Li₃H⁹⁺ as a triangle with a tail, lowest π state: a lower bound from the local energy of a combination of Slater functions

An electron moves around these fixed nuclei, with positions (x, y, z) in bohr:
  1: charge 1 at (0.33, 0, 0)
  2: charge 3 at (−0.88, 0.7, 0)
  3: charge 3 at (−0.88, −0.7, 0)
  4: charge 3 at (1.76, 0, 0)
E is the lowest level that is odd in z. In atomic units, without the constant repulsion between the nuclei, H = −∇²/2 + V, where V is the sum over the nuclei of −(charge)/(distance from the nucleus). The lowest such state is χ = z times a positive function, as it has no nodes beyond those that its symmetry forces. Since ∇²χ = 0, ∇²(χf) = χΔf, where Δf = ∇²f + 2∇χ·∇f/χ.
A variational calculation with many Gaussians gives E ≈ −4.9408 (computed). The task is to prove a lower bound without a basis set.

Terms that are alike share a coefficient, and are written as sums:
  Σ is over all the nuclei
  Σ_A is over nucleus 1
  Σ_B is over nuclei 2 and 3
  Σ_K is over the pairs (1, 2) and (1, 3), 1.4 apart
  Σ_L is over the pair (2, 3), 1.4 apart
  Σ_M is over the pair (1, 4), 1.4 apart
  Σ_T is over the triple (1, 2, 3)
Inside a sum, a, b and d are the electron's distances from the first, second and third nucleus. So |∇a| = 1 and Δa = 4/a, and c = ∇a·∇b is the cosine of the angle between the directions to the two nuclei. Also r² = x² + y² + z².

For a positive function P, which may have cusps but no kink across a surface, the local energy of φ = χP is
  W = Hφ/φ = V − ΔP/(2P).
For any state ψ of this symmetry, integration by parts gives ⟨ψ|H − W|ψ⟩ = ∫|∇ψ − ψ∇φ/φ|²/2 ≥ 0, so E ≥ inf W (Barta's inequality). If P is a linear combination of fixed functions, W ≥ a given bound is one linear constraint on the coefficients for each point, so the best bound comes from linear programs, and needs no integrals. Only a few constraints are active. Adding a multiple of f to P changes W at the rate ((V − W)f − Δf/2)/P. The sum of these rates, weighted by the active constraints' Lagrange multipliers, is the rate at which the best bound starts to change, so it gives the coefficient's sign. The exception is an f that outgrows P far away, as a negative coefficient would then make P negative. Limits are for ε → 0⁺. Where W diverges, the constraint is that its leading coefficient is not negative, and the rates are those of that coefficient. The rates use the printed coefficients. Multipliers and optimized values are only computed. The multipliers add up to 1, apart from those where W diverges, and negligible ones are left out. “Proved” means that P > 0 and W ≥ the bound were verified for all configurations by interval arithmetic on boxes, with 1/r as a coordinate far away, and with each pole bounded through its coefficient. Proved bounds are rounded down, and the gaps and their percentages come from the bounds and E as printed.

Far away, W tends to −k²/2 if P falls off as exp(−kr), so the bound can only approach E if k ≤ √(−2E) ≈ 3.14. Start with equal orbitals on all the nuclei, P = Σ(exp(−2.7a)). At a nucleus, W has a pole with coefficient 5.4/P minus the charge. For one nucleus of each kind:
  nucleus 1: P ≈ 1.067, coefficient 4.061
  nucleus 2: P ≈ 1.046, coefficient 2.163
  nucleus 4: P ≈ 1.022, coefficient 2.284
No pole is negative, and E ≥ −7.2 is proved, which leaves a gap of 2.3 to the computed E. W is lowest at (−0.6, 0, 0), 0.75 from nuclei 2 and 3, which is constraint (1).

Each new term comes from a scan of simple ones, with exponents and constants sized from the variational calculation. Every candidate in turn is added, with all the coefficients roughly optimized, and is set aside if that fails or makes them very large. One of the rest is picked by how close its bound comes to the computed E, with a penalty for a long formula. The other candidates shown are sampled afterwards, favouring those that gain, but leaving out any that beat it or nearly tie. Pairs of the candidates shown are tried too, though some may be skipped. A pair is kept only if it looks clearly better than those tried that include the term picked and have no tiny coefficient. The search also tries dropping a term that it added earlier. These tries are reported only when they are adopted.

Round 1. About 120 candidates are tried for a term βf, including these:
  f = Σ_L(exp(−1.35a − 1.35b)/(a + b)), Δf = Σ_L((−5.4/(a(a + b)) − 5.4/(b(a + b)) + 3.645(1 + c)/(a + b) − 4/(a(a + b)²) − 4/(b(a + b)²) + 5.4(1 + c)/(a + b)² + 4(1 + c)/(a + b)³) exp(−1.35a − 1.35b)).
  f = Σ_T(exp(−0.9a − 0.9b − 0.9d)).
  f = x² exp(−4√(1 + r²)), Δf = (2 + 16r²x²/(1 + r²) + 4r²x²/((1 + r²)√(1 + r²)) − 36x²/√(1 + r²)) exp(−4√(1 + r²)).
  f = Σ_M((b² − a²) exp(−4b)), Δf = Σ_M((16a²/b − 32b − 16a² + 16ac + 16b²) exp(−4b)).
  f = Σ_L(exp(−2.7b)/(1 + a) + exp(−2.7a)/(1 + b)), Δf = Σ_L((−10.8/(a(1 + b)) + 7.29/(1 + b) − 4/(b(1 + b)²) + 5.4c/(1 + b)² + 2/(1 + b)³) exp(−2.7a) + (−10.8/(b(1 + a)) + 7.29/(1 + a) − 4/(a(1 + a)²) + 5.4c/(1 + a)² + 2/(1 + a)³) exp(−2.7b)).
With all the coefficients optimized again:
  f | rate at (1) | best β | bound
  Σ_L(exp(−1.35a − 1.35b)/(a + b)) | 1.6 | 6.6 | −6.04
  Σ_T(exp(−0.9a − 0.9b − 0.9d)) | 1.1 | 5.3 | −5.57
  x² exp(−4√(1 + r²)) | 0.068 | 14 | −6.28
  Σ_M((b² − a²) exp(−4b)) | −0.0058 | no gain (meaning under about 1% of what is left to gain)
  Σ_L(exp(−2.7b)/(1 + a) + exp(−2.7a)/(1 + b)) | 1.1 | 4.0 | −6.26
Keep Σ_T(exp(−0.9a − 0.9b − 0.9d)), so that P = Σ(exp(−2.7a)) + β Σ_T(exp(−0.9a − 0.9b − 0.9d)).
With β = 5.3, E ≥ −5.58 is proved, which leaves a gap of 0.64.
At the optimum, the active constraints are:
  (1) (1, 1, 0), 1.2 from nucleus 1: multiplier 0.67
  (2) (−1.3, 0, 0), 0.82 from nuclei 2 and 3: multiplier 0.33

Round 2. About 110 candidates are tried for a term γf, including these:
  f = r² exp(−2.7√(3 + r²)), Δf = (10 + 7.29r⁴/(3 + r²) + 2.7r⁴/((3 + r²)√(3 + r²)) − 24.3r²/√(3 + r²)) exp(−2.7√(3 + r²)). It outgrows P far away, so γ ≥ 0.
  f = r² exp(−2.7√(1 + r²)), Δf = (10 + 7.29r⁴/(1 + r²) + 2.7r⁴/((1 + r²)√(1 + r²)) − 24.3r²/√(1 + r²)) exp(−2.7√(1 + r²)). It outgrows P far away, so γ ≥ 0.
  f = Σ_M((a + b)² exp(−1.35a − 1.35b)), Δf = Σ_M((8(a + b)/a − 5.4(a + b)²/a + 8(a + b)/b − 5.4(a + b)²/b + 4(1 + c) − 10.8(1 + c)(a + b) + 3.645(1 + c)(a + b)²) exp(−1.35a − 1.35b)). It outgrows P far away, so γ ≥ 0.
  f = Σ_K(a² exp(−2.7b)), Δf = Σ_K((10 − 10.8a²/b + 7.29a² − 10.8ac) exp(−2.7b)). It outgrows P far away, so γ ≥ 0.
  f = Σ_M((a − b)² exp(−1.35a − 1.35b)), Δf = Σ_M((8(a − b)/a − 5.4(a − b)²/a − 8(a − b)/b − 5.4(a − b)²/b + 4(1 − c) + 3.645(1 + c)(a − b)²) exp(−1.35a − 1.35b)).
  f = Σ_K((b − a) exp(−2.7b)), Δf = Σ_K((−4/a + 4/b − 10.8(b − a)/b + 5.4(c − 1) + 7.29(b − a)) exp(−2.7b)).
  f = Σ_L(b exp(−2.7a) + a exp(−2.7b)), Δf = Σ_L((4/b − 10.8b/a + 7.29b − 5.4c) exp(−2.7a) + (4/a − 10.8a/b + 7.29a − 5.4c) exp(−2.7b)). It outgrows P far away, so γ ≥ 0.
With all the coefficients optimized again:
  f | rates at (1), (2) | weighted sum | best γ | bound
  r² exp(−2.7√(3 + r²)) | 0.035, −0.021 | 0.017 | no gain
  r² exp(−2.7√(1 + r²)) | 0.19, −0.068 | 0.10 | 0.33 | −5.56
  Σ_M((a + b)² exp(−1.35a − 1.35b)) | 2.7, −0.24 | 1.7 | 0.034 | −5.55
  Σ_K(a² exp(−2.7b)) | −0.14, −0.66 | −0.31 | no gain
  Σ_M((a − b)² exp(−1.35a − 1.35b)) | −0.43, −0.026 | −0.30 | −2.1 | −5.39
  Σ_K((b − a) exp(−2.7b)) | 0.017, 0.18 | 0.071 | 0.32 | −5.55
  Σ_L(b exp(−2.7a) + a exp(−2.7b)) | −0.11, −1.7 | −0.63 | no gain
Keep Σ_M((a − b)² exp(−1.35a − 1.35b)), so that P = Σ(exp(−2.7a)) + β Σ_T(exp(−0.9a − 0.9b − 0.9d)) + γ Σ_M((a − b)² exp(−1.35a − 1.35b)).
With γ = −2 and β = 13, E ≥ −5.39 is proved, which leaves a gap of 0.45.

Round 3. About 110 candidates are tried for a term δf, including these:
  f = Σ_K((a + b)² exp(−1.35a − 1.35b)), Δf = Σ_K((8(a + b)/a − 5.4(a + b)²/a + 8(a + b)/b − 5.4(a + b)²/b + 4(1 + c) − 10.8(1 + c)(a + b) + 3.645(1 + c)(a + b)²) exp(−1.35a − 1.35b)). It outgrows P far away, so δ ≥ 0.
  f = Σ_M(exp(−1.35a − 1.35b)), Δf = Σ_M((−5.4/a − 5.4/b + 3.645(1 + c)) exp(−1.35a − 1.35b)).
  f = x exp(−2.7√(1 + r²))/(1 + r²), Δf = (−18.9x/((1 + r²)√(1 + r²)) − 14x/(1 + r²)² + 7.29r²x/(1 + r²)² + 13.5r²x/((1 + r²)²√(1 + r²)) + 8r²x/(1 + r²)³) exp(−2.7√(1 + r²)).
  f = Σ_M(ab exp(−1.35a − 1.35b)), Δf = Σ_M((4a/b + 4b/a − 2.7a(3 + c) − 2.7b(3 + c) + 2c + 3.645ab(1 + c)) exp(−1.35a − 1.35b)). It outgrows P far away, so δ ≥ 0.
  f = Σ_L(exp(−1.35a − 1.35b)/(a + b)).
  f = Σ_K(b exp(−2.7a)), Δf = Σ_K((4/b − 10.8b/a + 7.29b − 5.4c) exp(−2.7a)). It outgrows P far away, so δ ≥ 0.
With all the coefficients optimized again:
  f | best δ | bound
  Σ_K((a + b)² exp(−1.35a − 1.35b)) | 0.010 | −5.38
  Σ_M(exp(−1.35a − 1.35b)) | 0.39 | −5.37
  x exp(−2.7√(1 + r²))/(1 + r²) | 16 | −5.29
  Σ_M(ab exp(−1.35a − 1.35b)) | 0.075 | −5.38
  Σ_L(exp(−1.35a − 1.35b)/(a + b)) | no gain
  Σ_K(b exp(−2.7a)) | 0.036 | −5.38
Keep x exp(−2.7√(1 + r²))/(1 + r²), so that P = Σ(exp(−2.7a)) + β Σ_T(exp(−0.9a − 0.9b − 0.9d)) + γ Σ_M((a − b)² exp(−1.35a − 1.35b)) + δx exp(−2.7√(1 + r²))/(1 + r²).
With δ = 16, γ = −1.6 and β = 14, E ≥ −5.3 is proved, which leaves a gap of 0.36.

Round 4. So far k = 2.7. Try other values in P = Σ(exp(−ka)) + β Σ_T(exp(−ka/3 − kb/3 − kd/3)) + γ Σ_M((a − b)² exp(−0.5ka − 0.5kb)) + δx exp(−k√(1 + r²))/(1 + r²), with k/3 rounded up to two digits, optimizing the coefficients for each:
  k = 2.2: −6.02
  k = 2.5: −5.37
  k = 2.7: −5.29
  k = 2.9: −5.52
  k = 3.1: −6.05
So k stays at 2.7.

Round 5. About 110 candidates are tried for a term ηf, including these:
  f = Σ_A(exp(−4a)), Δf = Σ_A((16 − 16/a) exp(−4a)).
  f = Σ_A(a exp(−10a)), Δf = Σ_A((4/a − 60 + 100a) exp(−10a)).
  f = Σ_M(exp(−2.7a)/(3 + b)), Δf = Σ_M((−10.8/(a(3 + b)) + 7.29/(3 + b) − 4/(b(3 + b)²) + 5.4c/(3 + b)² + 2/(3 + b)³) exp(−2.7a)).
  f = Σ_A(a exp(−4a)), Δf = Σ_A((4/a − 24 + 16a) exp(−4a)).
  f = Σ_L(ab exp(−1.35a − 1.35b)), Δf = Σ_L((4a/b + 4b/a − 2.7a(3 + c) − 2.7b(3 + c) + 2c + 3.645ab(1 + c)) exp(−1.35a − 1.35b)). It outgrows P far away, so η ≥ 0.
With all the coefficients optimized again:
  f | best η | bound
  Σ_A(exp(−4a)) | −0.40 | −5.28
  Σ_A(a exp(−10a)) | no gain
  Σ_M(exp(−2.7a)/(3 + b)) | −3.5 | −5.25
  Σ_A(a exp(−4a)) | −6.2 | −5.21
  Σ_L(ab exp(−1.35a − 1.35b)) | no gain
Keep Σ_A(a exp(−4a)), so that P = Σ(exp(−2.7a)) + β Σ_T(exp(−0.9a − 0.9b − 0.9d)) + γ Σ_M((a − b)² exp(−1.35a − 1.35b)) + δx exp(−2.7√(1 + r²))/(1 + r²) + η Σ_A(a exp(−4a)).
With η = −6, δ = 24, γ = −1.6 and β = 19.1, E ≥ −5.22 is proved, which leaves a gap of 0.28.

Round 6. About 110 candidates are tried for a term ζf, including these:
  f = Σ_K((a + b)² exp(−1.35a − 1.35b)). It outgrows P far away, so ζ ≥ 0.
  f = Σ_L(b² exp(−2.7a) + a² exp(−2.7b)), Δf = Σ_L((10 − 10.8b²/a + 7.29b² − 10.8bc) exp(−2.7a) + (10 − 10.8a²/b + 7.29a² − 10.8ac) exp(−2.7b)). It outgrows P far away, so ζ ≥ 0.
  f = Σ_K((a − b)² exp(−1.35a − 1.35b)), Δf = Σ_K((8(a − b)/a − 5.4(a − b)²/a − 8(a − b)/b − 5.4(a − b)²/b + 4(1 − c) + 3.645(1 + c)(a − b)²) exp(−1.35a − 1.35b)).
  f = Σ_B(a² exp(−4a)), Δf = Σ_B((10 − 32a + 16a²) exp(−4a)).
  f = Σ_K(ab exp(−2a − 2b)), Δf = Σ_K((4a/b + 4b/a − 12a − 12b + 2c + 8ab − 4ac − 4bc + 8abc) exp(−2a − 2b)).
With all the coefficients optimized again:
  f | best ζ | bound
  Σ_K((a + b)² exp(−1.35a − 1.35b)) | no gain
  Σ_L(b² exp(−2.7a) + a² exp(−2.7b)) | no gain
  Σ_K((a − b)² exp(−1.35a − 1.35b)) | 0.43 | −5.203
  Σ_B(a² exp(−4a)) | 1.5 | −5.164
  Σ_K(ab exp(−2a − 2b)) | −0.59 | −5.204
Keep Σ_B(a² exp(−4a)), so that P = Σ(exp(−2.7a)) + β Σ_T(exp(−0.9a − 0.9b − 0.9d)) + γ Σ_M((a − b)² exp(−1.35a − 1.35b)) + δx exp(−2.7√(1 + r²))/(1 + r²) + η Σ_A(a exp(−4a)) + ζ Σ_B(a² exp(−4a)).
With ζ = 1.5, η = −4.8, δ = 17, γ = −1.7 and β = 15, E ≥ −5.17 is proved, which leaves a gap of 0.23.

Round 7. About 110 candidates are tried for a term κf, including these:
  f = Σ_L((a + b)² exp(−1.35a − 1.35b)), Δf = Σ_L((8(a + b)/a − 5.4(a + b)²/a + 8(a + b)/b − 5.4(a + b)²/b + 4(1 + c) − 10.8(1 + c)(a + b) + 3.645(1 + c)(a + b)²) exp(−1.35a − 1.35b)). It outgrows P far away, so κ ≥ 0.
  f = Σ_K(exp(−1.35a − 1.35b)), Δf = Σ_K((−5.4/a − 5.4/b + 3.645(1 + c)) exp(−1.35a − 1.35b)).
  f = x² exp(−2.7√(3 + r²))/(3 + r²), Δf = (2/(3 + r²) − 24.3x²/((3 + r²)√(3 + r²)) − 18x²/(3 + r²)² + 7.29r²x²/(3 + r²)² + 13.5r²x²/((3 + r²)²√(3 + r²)) + 8r²x²/(3 + r²)³) exp(−2.7√(3 + r²)).
  f = Σ_L(exp(−2a − 2b)), Δf = Σ_L((−8/a − 8/b + 8 + 8c) exp(−2a − 2b)).
  f = Σ_L(ab exp(−2a − 2b)), Δf = Σ_L((4a/b + 4b/a − 12a − 12b + 2c + 8ab − 4ac − 4bc + 8abc) exp(−2a − 2b)).
With all the coefficients optimized again:
  f | best κ | bound
  Σ_L((a + b)² exp(−1.35a − 1.35b)) | no gain
  Σ_K(exp(−1.35a − 1.35b)) | −0.45 | −5.139
  x² exp(−2.7√(3 + r²))/(3 + r²) | 26 | −5.155
  Σ_L(exp(−2a − 2b)) | 1.5 | −5.124
  Σ_L(ab exp(−2a − 2b)) | 1.3 | −5.130
Keep Σ_L(exp(−2a − 2b)), so that P = Σ(exp(−2.7a)) + β Σ_T(exp(−0.9a − 0.9b − 0.9d)) + γ Σ_M((a − b)² exp(−1.35a − 1.35b)) + δx exp(−2.7√(1 + r²))/(1 + r²) + η Σ_A(a exp(−4a)) + ζ Σ_B(a² exp(−4a)) + κ Σ_L(exp(−2a − 2b)).
With κ = 1.5, ζ = 1.4, η = −5, δ = 19, γ = −1.7 and β = 17, E ≥ −5.127 is proved, which leaves a gap of 0.19.

In all, P = Σ(exp(−2.7a)) + 17 Σ_T(exp(−0.9a − 0.9b − 0.9d)) − 1.7 Σ_M((a − b)² exp(−1.35a − 1.35b)) + 19x exp(−2.7√(1 + r²))/(1 + r²) − 5 Σ_A(a exp(−4a)) + 1.4 Σ_B(a² exp(−4a)) + 1.5 Σ_L(exp(−2a − 2b))
gives E ≥ −5.127. The gap is 3.8% of the binding energy, −E.